A donor in a flat parabolic wire and a perpendicular magnetic field

The confinement has ω_x = 0.25, and B = 0.5 lies along z. In effective atomic units and without spin, H = ½(p + A)² + 0.03125x² − 1/r, with A = (0, ½x). Enclose E, the second level with odd parity under (x, y) → (−x, −y), in the 2D continuum.

Bounds, including intermediate ones, are rounded outwards (lower ones down, upper ones up). Gaps and percentages come from the printed numbers.

Expanded, H = H₀ − 1/r with H₀ = ½p² + (5/32)x² + ½x p_y. Its normal modes have Ω⁴ − 0.3125Ω² = 0, or Ω = 0 and 0.5590. So its spectrum in the sector starts at E₀ ≈ 0.2795.

Giving 0.095p² to the attraction puts its level n = 3/2 at −(2/9)/0.19. Then H₀ − 0.095p² has Ω⁴ − 0.253125Ω² = 0, or Ω = 0 and 0.5031, so it's at least 0.2515. Together, E ≥ −0.9181.

To prove E ≥ ε, show that H − ε has at most one negative eigenvalue. For a share t of the kinetic energy, write H − ε = [t(p² + λ²)/2 − 1/r] + W. The bracket is diagonal in the Sturmians, which are Coulomb functions with the common exponent λ and ⟨1/r⟩ = 1. Its entries are tλn − 1, with n = radial nodes + |m| + ½, so only the first few are negative. If W ≥ 0, then W ≥ WP(PWP)⁻¹PW for any projector P (Aronszajn), and with P on a few Sturmians that leaves a finite matrix. For one function φ, with w = ⟨s, Wφ⟩ on each Sturmian s, the determinant changes sign, so that one negative eigenvalue is lifted, if ⟨φ, Wφ⟩ + Σw²/(tλn − 1) < 0. Sturmians left out of a table have w = 0.

Take t = 0.2, λ = 2.2 and ε = −0.29. Then H₀ − 0.1p² has Ω⁴ − 0.25Ω² = 0, or Ω = 0 and 0.5, so it's at least 0.25000. That is at least ε + tλ²/2 = 0.194, so W ≥ 0. For the single Sturmian φ with n, m = 3/2, 1,
  Wφ = [2.64/r − 2.13 + (5/32)x² + ½x p_y]φ.
The table has each operator's element between s and φ at λ = 1. By scaling, w is their sum with the weights −2.13/2.2 ≈ −0.96818, 0.15625/2.2³ ≈ 0.014674 and 0.5/2.2 ≈ 0.22727, plus 2.64 for s = φ.
s (n, m) | overlap | x² | x p_y | w | tλn − 1 | w²/(tλn − 1)
3/2, 1 | 3/2 | 15/4 | 3/4 | 1.413 | −0.34 | −5.872
3/2, −1 | 0 | 15/8 | 0 | 0.02751 | −0.34 | −0.0022
5/2, 1 | −√3/2 | −15√3/4 | −√3/4 | 0.6447 | 0.1 | 4.156
5/2, −1 | 0 | −15√3/8 | √3/4 | 0.05076 | 0.1 | 0.02577
7/2, 1 | 0 | 15√6/8 | 0 | 0.06739 | 0.54 | 0.0084
7/2, −1 | 0 | 15√6/16 | −√6/8 | −0.03589 | 0.54 | 0.0024
7/2, 3 | 0 | 21√10/16 | 3√10/8 | 0.3304 | 0.54 | 0.2022
9/2, 1 | 0 | −3√10/8 | 0 | −0.01740 | 0.98 | 3.1e-4
9/2, −1 | 0 | −3√10/16 | 0 | −0.008701 | 0.98 | 7.7e-5
9/2, 3 | 0 | −3√70/16 | 0 | −0.02302 | 0.98 | 5.4e-4
The last column and ⟨φ, Wφ⟩ = 1.413 add up to −0.066 < 0. That lifts one of the two negative eigenvalues, so E ≥ −0.29.

Now P takes all Sturmians with n ≤ N. The upper bound is Rayleigh–Ritz's in the same shells, with its own λ, and both are checked in interval arithmetic.
N | functions | λ | t | lower | upper | gap/binding | seconds, given λ
3/2 | 2 | 2.3 | 0.2 | −0.28 | 0.48 | 3.7 | 0.02
5/2 | 4 | 1.8 | 0.2 | −0.08 | 0.44 | 2.5 | 0.01
7/2 | 8 | 1.5 | 0.181 | 0.049 | 0.23 | 0.88 | 0.02
11/2 | 18 | 1.5 | 0.17 | 0.062 | 0.127 | 0.32 | 0.02
15/2 | 32 | 1.5 | 0.167 | 0.0672 | 0.092 | 0.12 | 0.02
21/2 | 60 | 1.5 | 0.1644 | 0.0705 | 0.0779 | 0.036 | 0.04
29/2 | 112 | 1.5 | 0.1628 | 0.0725 | 0.07421 | 0.0083 | 0.09
41/2 | 220 | 2 | 0.096 | 0.07364 | 0.073787 | 7.1e-4 | 0.1
57/2 | 420 | 2.5 | 0.062 | 0.0737713 | 0.07377369 | 1.2e-5 | 0.6
73/2 | 684 | 2.5 | 0.062 | 0.073773549 | 0.073773576 | 1.3e-7 | 2
With E₀ ≈ 0.2795084972, the binding energy obeys 0.205734921 ≤ E₀ − E ≤ 0.205734949, and relative gaps use its lower end. The earlier lower bounds fall short of the best upper one by 482% (shared kinetic energy) and 177% (one-function projection).

Keeping only the lowest angular momenta, at N = 41/2 and the same λ, with t searched afresh:
max abs(m) | its weight in ψ at N = 73/2 (uncertified) | lower | upper
1 | 0.5230 | −0.09 | 0.41
3 | 0.4279 | 0.043 | 0.128
5 | 0.0352 | 0.0643 | 0.094
7 | 0.0098 | 0.0687 | 0.0816
9 | 0.0028 | 0.0701 | 0.0768

The best Ritz function's moments (uncertified) are ⟨1/r⟩ ≈ 0.284, ⟨x²⟩ ≈ 2.18, ⟨y²⟩ ≈ 15.6 and ⟨L_z⟩ ≈ −0.773.

Other levels, bounded the same way:
sector | level | lower | upper | level − E ≥ | ≤
even m | 1 | −1.98276 | −1.98275 | −2.05654 | −2.05652
odd m | 1 | −0.21748 | −0.21746 | −0.29126 | −0.29123

Varying B:
B | E₀ | binding at least | at most
0.175 | 0.1526 | 0.15079 | 0.15080
0.35 | 0.2151 | 0.16256 | 0.16257
0.5 | 0.2795 | 0.20573 | 0.20574
0.7 | 0.3717 | 0.26148 | 0.26149